The order of the low levels of Be₂Li⁹⁺ (isosceles triangle with apex angle 90°, R = 1.25 bohr)

Two electrons move in the continuum around fixed nuclei: Be(1) and Be(2) are each a distance R from Li, at an angle of 90°, where R = 1.25. In atomic units Ĥ = h₁ + h₂ + 1/r₁₂, with h = −∇²/2 − 4/r_Be(1) − 3/r_Li − 4/r_Be(2). Energies omit the nuclear repulsion, 2·12/1.25 + 16/1.7678 ≈ 28.251. The point group is C2v, with Be(1) at (0, 0.88, −0.24), Li at (0, 0, 0.64) and Be(2) at (0, −0.88, −0.24). Levels are numbered 1¹A₁, 2¹A₁, … in each sector. How much of their order can be proved?

Bounds are rounded outwards (lower ones down, upper ones up). Gaps come from the printed numbers.

The states of h below −4.2 are counted by the eigenvalues above 1 of its Birman–Schwinger kernel. Expanding that in 1518 Sturmians, with a bound on the rest, shows that eigenvalue number 15 is at most 0.973, so there are only 14: 7×a₁ + 4×b₂ + 2×b₁ + a₂. Gaussian orbitals |i⟩ approximate those, and 2×b₁ + 4×a₁ + 3×b₂ + a₂ more allow for correlation. Bounds on their residuals prove h ≥ Σ eᵢ|i⟩⟨i| − 4.2(1 − P), where P projects on all 24. These are the main ones used below, with their radius about the centre of charge, their mean inverse distance from each kind of centre (which shows where they sit) and their e:

orbital | √⟨r²⟩ | ⟨1/r_Be(1)⟩ | ⟨1/r_Li⟩ | e
1a₁ | 0.930 | 2.09 | 1.01 | −12.945
1b₂ | 0.981 | 2.31 | 0.82 | −12.650
2a₁ | 0.823 | 1.05 | 2.92 | −10.677
3a₁ | 0.991 | 1.09 | 1.01 | −7.116
1b₁ | 1.1 | 0.87 | 0.99 | −6.957
2b₂ | 1.2 | 0.94 | 1.13 | −6.345

Without repulsion a configuration has its bare energy, the sum of its e. A state with an electron outside P is only known to lie above −12.945 − 4.2 = −17.145, a ceiling on every bound from these orbitals. Bazley's projection restores part of the repulsion: by Cauchy–Schwarz, 1/r₁₂ is at least the operator that is (Q r₁₂ Q)⁻¹ on a set Q of configurations and 0 elsewhere, so that replacement lowers every level. Here Q holds all 576 products, and the true Ĥ in the same space gives upper bounds (13 s). Each gap is relative to the level's distance below the one-electron ion at −12.938.

level | leading configuration (uncertified) | its bare energy | lower | upper | gap
1¹A₁ | (1a₁)² 69% | −12.945 − 12.945 = −25.890 | −25.049 | −25.026 | 0.19%
1³B₂ | 1a₁ 1b₂ over 99% | −12.945 − 12.650 = −25.595 | −24.981 | −24.964 | 0.14%
1¹B₂ | 1a₁ 1b₂ 86% | −12.945 − 12.650 = −25.595 | −23.718 | −23.536 | 1.7%
2¹A₁ | (1b₂)² 56% | −12.650 − 12.650 = −25.300 | −23.648 | −23.478 | 1.6%
1³A₁ | 1a₁ 2a₁ over 99% | −12.945 − 10.677 = −23.622 | −22.794 | −22.765 | 0.30%
2³B₂ | 1b₂ 2a₁ over 99% | −12.650 − 10.677 = −23.327 | −22.524 | −22.496 | 0.29%
3¹A₁ | 1a₁ 2a₁ 80% | −12.945 − 10.677 = −23.622 | −22.441 | −22.278 | 1.7%
2¹B₂ | 1b₂ 2a₁ 86% | −12.650 − 10.677 = −23.327 | −22.251 | −22.109 | 1.5%
4¹A₁ | (2a₁)² 95% | −10.677 − 10.677 = −21.354 | −19.821 | −19.620 | 3.0%
2³A₁ | 1a₁ 3a₁ 98% | −12.945 − 7.116 = −20.061 | −19.190 | −19.154 | 0.58%
1³B₁ | 1a₁ 1b₁ 98% | −12.945 − 6.957 = −19.902 | −19.123 | −19.095 | 0.45%
1¹B₁ | 1a₁ 1b₁ 96% | −12.945 − 6.957 = −19.902 | −19.057 | −19.014 | 0.71%
5¹A₁ | 1a₁ 3a₁ 95% | −12.945 − 7.116 = −20.061 | −19.053 | −18.962 | 1.5%
3³B₂ | 1b₂ 3a₁ 97% | −12.650 − 7.116 = −19.766 | −18.894 | −18.858 | 0.61%
1³A₂ | 1b₂ 1b₁ 96% | −12.650 − 6.957 = −19.607 | −18.837 | −18.811 | 0.44%
1¹A₂ | 1b₂ 1b₁ 93% | −12.650 − 6.957 = −19.607 | −18.827 | −18.796 | 0.53%
3¹B₂ | 1b₂ 3a₁ 95% | −12.650 − 7.116 = −19.766 | −18.808 | −18.733 | 1.3%
4³B₂ | 1a₁ 2b₂ 95% | −12.945 − 6.345 = −19.290 | −18.524 | −18.486 | 0.68%
4¹B₂ | 1a₁ 2b₂ 91% | −12.945 − 6.345 = −19.290 | −18.471 | −18.404 | 1.2%
3³A₁ | 1b₂ 2b₂ 87% | −12.650 − 6.345 = −18.995 | −18.284 | −18.251 | 0.62%

The same calculation puts every other level at −18.244 or above, so exactly 11·1 + 9·3 = 38 states lie lower, counting each level's spin and spatial degeneracy. The proved order is 1¹A₁ < 1³B₂ < {1¹B₂, 2¹A₁} < 1³A₁ < 2³B₂ < 3¹A₁ < 2¹B₂ < 4¹A₁ < 2³A₁ < 1³B₁ < {1¹B₁, 5¹A₁} < 3³B₂ < {1³A₂, 1¹A₂, 3¹B₂} < 4³B₂ < 4¹B₂ < 3³A₁, with chains of overlapping enclosures in braces. Within braces, 1³A₂ lies below 3¹B₂. Repulsion puts 2³B₂ below 3¹A₁, although 1b₂ 2a₁ starts 0.295 above 1a₁ 2a₁.

Separate Temple–Lehmann bounds with correlated Gaussians narrow 1¹A₁ to [−25.027298, −25.027104], 1³B₂ to [−24.9649085, −24.9648709] and 1¹B₂ to [−23.547995, −23.547697].

Where one configuration makes up at least half of both a triplet and a singlet of the same symmetry, the best of these enclosures test Hund's rule. The means are those of the pure configuration in each spin:

configuration | levels | ⟨r₁₂⟩ | ⟨1/r₁₂⟩ | singlet − triplet | lower level
1a₁ 1b₂ | 1³B₂, 1¹B₂ | 1.71, 0.605 | 0.622, 2.33 | [1.4168759, 1.4172115] | triplet
1a₁ 2a₁ | 1³A₁, 3¹A₁ | 1.29, 1.15 | 0.849, 1.22 | [0.324, 0.516] | triplet
1b₂ 2a₁ | 2³B₂, 2¹B₂ | 1.35, 1.22 | 0.819, 1.07 | [0.245, 0.415] | triplet
1a₁ 3a₁ | 2³A₁, 5¹A₁ | 1.26, 1.19 | 0.928, 1.14 | [0.101, 0.228] | triplet
1a₁ 1b₁ | 1³B₁, 1¹B₁ | 1.39, 1.31 | 0.835, 0.956 | [0.038, 0.109] | triplet
1b₂ 3a₁ | 3³B₂, 3¹B₂ | 1.29, 1.21 | 0.933, 1.09 | [0.050, 0.161] | triplet
1b₂ 1b₁ | 1³A₂, 1¹A₂ | 1.40, 1.38 | 0.835, 0.899 | [−0.016, 0.041] | undecided
1a₁ 2b₂ | 4³B₂, 4¹B₂ | 1.44, 1.41 | 0.842, 0.989 | [0.015, 0.120] | triplet